Moment hierarchy for the spin-1/2 XY model in a field on a partly diamond-decorated star lattice, J = (1, 1, 1), h = 0.8

Spins 1/2 with Pauli matrices X, Y, Z sit on the infinite star lattice with each bond of one kind replaced by a bonded pair of sites, each joined to both its ends. Its 2D cell has twelve sites (A1 to A6, B1 to B6), and A5(−1,0) is A5 shifted by (−1,0) cells. Each cell's 21 bonds form three symmetry classes:
class 1, J₁ = 1: A1–A2, A1–A3, A2–A3, A4–A5(−1,0), A4–A6(−1,1), A5–A6(0,1) (original bonds, making triangles)
class 2, J₂ = 1: A1–B5, A1–B6, A2–B1, A2–B2, A3–B3, A3–B4, A4–B3, A4–B4, A5–B1, A5–B2, A6–B5, A6–B6 (making squares)
class 3, J₃ = 1: B1–B2, B3–B4, B5–B6 (making dimers)
H = Σ J (XᵢXⱼ + YᵢYⱼ) − h Σ Zᵢ counts each bond once, with h = 0.8. Bound the ground-state energy per site, e.

Bounds and proved ranges are rounded outwards (lower ends down, upper ends up), and a tiny safety margin can shift even round values. Gaps and percentages come from the printed numbers.

Let t₁, t₂, t₃ be the means of ⟨XX + YY⟩ over each class and m(A), m(B) those of ⟨Z⟩ over each letter's sites. Then e = 0.5 t₁ + t₂ + 0.25 t₃ − 0.4 m(A) − 0.4 m(B). Averaged over spin rotations about z, a bond has ⟨XX⟩ = ⟨YY⟩ = t/2. Squares give a first bound. Products are symmetrized, so that anticommuting strings cancel, and a string outside H is bounded by ±1.
Call A1 site 0 and A2, A3, B5, B6 sites 1 to 4, with T₁ = X₀X₁+X₀X₂+Y₀Y₁+Y₀Y₂, T₂ = X₀X₃+X₀X₄+Y₀Y₃+Y₀Y₄ and T₃ = Z₀. For V = −3.15 − 0.52 T₁ − 0.63 T₂ + T₃,
  0 ≤ V² = 9.9225 + 3.276 T₁ + 3.969 T₂ − 6.3 T₃ + 0.2704 T₁² + 0.6552 T₁T₂ − 1.04 T₁T₃ + 0.3969 T₂² − 1.26 T₂T₃ + T₃².
On average T₁ = 2t₁, T₂ = 2t₂, T₃ = m(A), T₁² ≤ 8 + 2t₁, T₁T₂ ≤ 8, T₁T₃ = 0, T₂² ≤ 8 + 2t₃, T₂T₃ = 0 and T₃² = 1, so 7.0928 t₁ + 7.938 t₂ + 0.7938 t₃ − 6.3 m(A) ≥ −21.5025.
Call B1 site 0 and A2, A5, B2 sites 1 to 3, with T₁ = X₀X₁+X₀X₂+Y₀Y₁+Y₀Y₂, T₂ = X₀X₃+Y₀Y₃ and T₃ = Z₀. For V = −1.93 − 0.51 T₁ − 0.41 T₂ + T₃,
  0 ≤ V² = 3.7249 + 1.9686 T₁ + 1.5826 T₂ − 3.86 T₃ + 0.2601 T₁² + 0.4182 T₁T₂ − 1.02 T₁T₃ + 0.1681 T₂² − 0.82 T₂T₃ + T₃².
On average T₁ = 2t₂, T₂ = t₃, T₃ = m(B), T₁² ≤ 12, T₁T₂ = 2t₂, T₁T₃ = 0, T₂² ≤ 4, T₂T₃ = 0 and T₃² = 1, so 4.7736 t₂ + 1.5826 t₃ − 3.86 m(B) ≥ −8.5185.
Multiplying by 0.06366 and 0.1036 and adding gives e ≥ −2.25137 + R, with the remainder R = 0.04848 t₁ + 0.00013 t₂ + 0.03551 t₃ + 0.00106 m(A) − 0.00011 m(B) (rounded away from zero). Since t₁ ≥ −2, t₂ ≥ −2, t₃ ≥ −2, m(A) ≥ −1 and m(B) ≤ 1, R ≥ −0.16941. So e ≥ −2.4208.

Any state bounds e from above. These repeat a unit along the given cell vectors, perhaps with commuting or disjoint gates on top, so that interval arithmetic can evaluate them on the infinite lattice.
optimized unit | repeated by | e ≤
twelve unentangled spins | (1,0) (0,1) | −1.1907
twelve spins with 21 commuting gates exp(−iθSᶻSᶻ), one a bond, in local axes | (1,0) (0,1) | −1.3195
one 12-site cluster | (1,0) (0,1) | −1.3455
one 12-site cluster joined by one 3-site gate | (1,0) (0,1) | −1.3589

The matrix ⟨P†Q⟩ over any list of operators is positive semidefinite in every state. A ground state averaged over symmetries keeps its energy, so entries can be equated under translations and 24 point operations, and many vanish or coincide by spin symmetries and time reversal. Optimizing over the remaining entries, or moments, is a semidefinite program, whose dual certificate is verified in interval arithmetic. Lists are centred on A1 and B1, with 1 included, and reach is the sum of an operator's sites' distances from the centre, in bonds. For example, with A1, A2, B5, A3 as sites 0 to 3, the matrix's real part includes
P \ Q | X₀ | X₁ | X₂ | iZ₀Y₂ | iZ₀Y₃
X₀ | 1 | (1/2)t₁ | (1/2)t₂ | (1/2)t₂ | (1/2)t₁
X₁ | (1/2)t₁ | 1 | ⟨X₁X₂⟩ | 0 | 0
X₂ | (1/2)t₂ | ⟨X₁X₂⟩ | 1 | −⟨Z₀Z₂⟩ | 0
iZ₀Y₂ | (1/2)t₂ | 0 | −⟨Z₀Z₂⟩ | 1 | ⟨X₁X₂⟩
iZ₀Y₃ | (1/2)t₁ | 0 | 0 | ⟨X₁X₂⟩ | 1

rung | operators added (how many at each centre) | moments | e ≥ | relative gap to −1.3589 | uncertified t₁, t₂, t₃, m(A), m(B) | seconds
1 | X, Y, Z to reach 1 (15+12); H's own bond strings to reach 1 (8+6) | 18 | −1.6244 | 20% | −0.75, −1.14, 0.78, 0.18, 0.56 | <0.1
2 | X, Y, Z to reach 4 (66+60); H's own bond strings to reach 6 (42+46) | 190 | −1.6058 | 18% | −0.67, −1.23, 0.83, 0.19, 0.45 | 0.1
3 | other Pauli strings on bonds to reach 4 (98+77) | 428 | −1.4538 | 7.0% | −0.57, −1.13, 0.75, 0.12, 0.43 | 0.4
4 | products of spins two steps apart to reach 3 (117+81) | 752 | −1.4313 | 5.3% | −0.55, −1.14, 0.77, 0.11, 0.40 | 1
5 | three-spin products to reach 2 (162+81) | 1246 | −1.4142 | 4.1% | −0.52, −1.13, 0.78, 0.13, 0.42 | 3
6 | other Pauli strings on bonds to reach 5 (140+133); products of spins two steps apart to reach 4 (171+153); three-spin products to reach 5 (513+378) | 4322 | −1.4026 | 3.2% | −0.51, −1.11, 0.77, 0.14, 0.43 | 43
Three-spin products live on connected triples.

Starting from rung 5's −1.4142, each group of operators is either dropped or extended by one shell, and the extensions' gains were used to choose rung 6:
operators | e ≥ if dropped | next reach (how many) | moments | e ≥ if extended
X, Y, Z | −1.4204 | 5 (96+84) | 1557 | −1.4133
H's own bond strings | −1.4161 | 7 (58+62) | 1441 | −1.4141
other Pauli strings on bonds | −1.4243 | 5 (140+133) | 1620 | −1.4127
products of spins two steps apart | −1.4201 | 4 (171+153) | 1708 | −1.4127
three-spin products | −1.4313 | 3 (324+216) | 1625 | −1.4093
Dropping three-spin products costs most, 0.0171 or 31% of that rung's gap. Of the extensions that were run, that of three-spin products gains most, 0.0049 or 8.9% of that rung's gap.

Rung 6 raises the −2.4208 worked out above to −1.4026, with a separate certificate that isn't printed. So −1.4026 ≤ e ≤ −1.3589, which is 0.1682 to 0.2119 below the unentangled state's −1.1907. Diagonalizing 12 sites with periods (1,0) (0,1) gives an uncertified −1.3875. Minimizing and maximizing a mean under rung 5 and e ≤ −1.3589 bounds it too.
symmetry-averaged mean | rung 6, uncertified | best trial state | proved range
t₁ | −0.512 | −0.464 | −0.625 to −0.351
t₂ | −1.114 | −1.090 | −1.335 to −0.817
t₃ | 0.768 | 0.749 | not run
m(A) | 0.136 | 0.145 | not run
m(B) | 0.426 | 0.417 | −0.026 to 0.749
XX on A1–A6 (2 steps) | 0.506 | not run | 0.297 to 0.673
XX on A1–B1 (2 steps) | 0.196 | not run | 0.091 to 0.257
XX on A1–A4 (3 steps) | −0.201 | not run | −0.330 to −0.003
XX on A1–A4(1,0) (4 steps) | 0.117 | not run | not run
XX on A1–B1(0,−1) (4 steps) | 0.184 | not run | not run

At other values of h, rung 5 and a state with commuting gates, its repeating unit and angles chosen afresh for each row, give these bounds, beside some of the rung's uncertified means:
h | e ≥ | e ≤ | relative gap | m(A) | m(B) | XX on A1–A6
0.2 | −1.3438 | −1.2090 | 11% | 0.002 | 0.03 | 0.43
0.4 | −1.3496 | −1.2302 | 9.7% | 0.01 | 0.09 | 0.44
0.6 | −1.3705 | −1.2666 | 8.2% | 0.06 | 0.26 | 0.47
1 | −1.4823 | −1.3898 | 6.7% | 0.22 | 0.58 | 0.54
1.2 | −1.5684 | −1.4779 | 6.1% | 0.28 | 0.64 | 0.56
1.6 | −1.7732 | −1.7089 | 3.8% | 0.41 | 0.74 | 0.51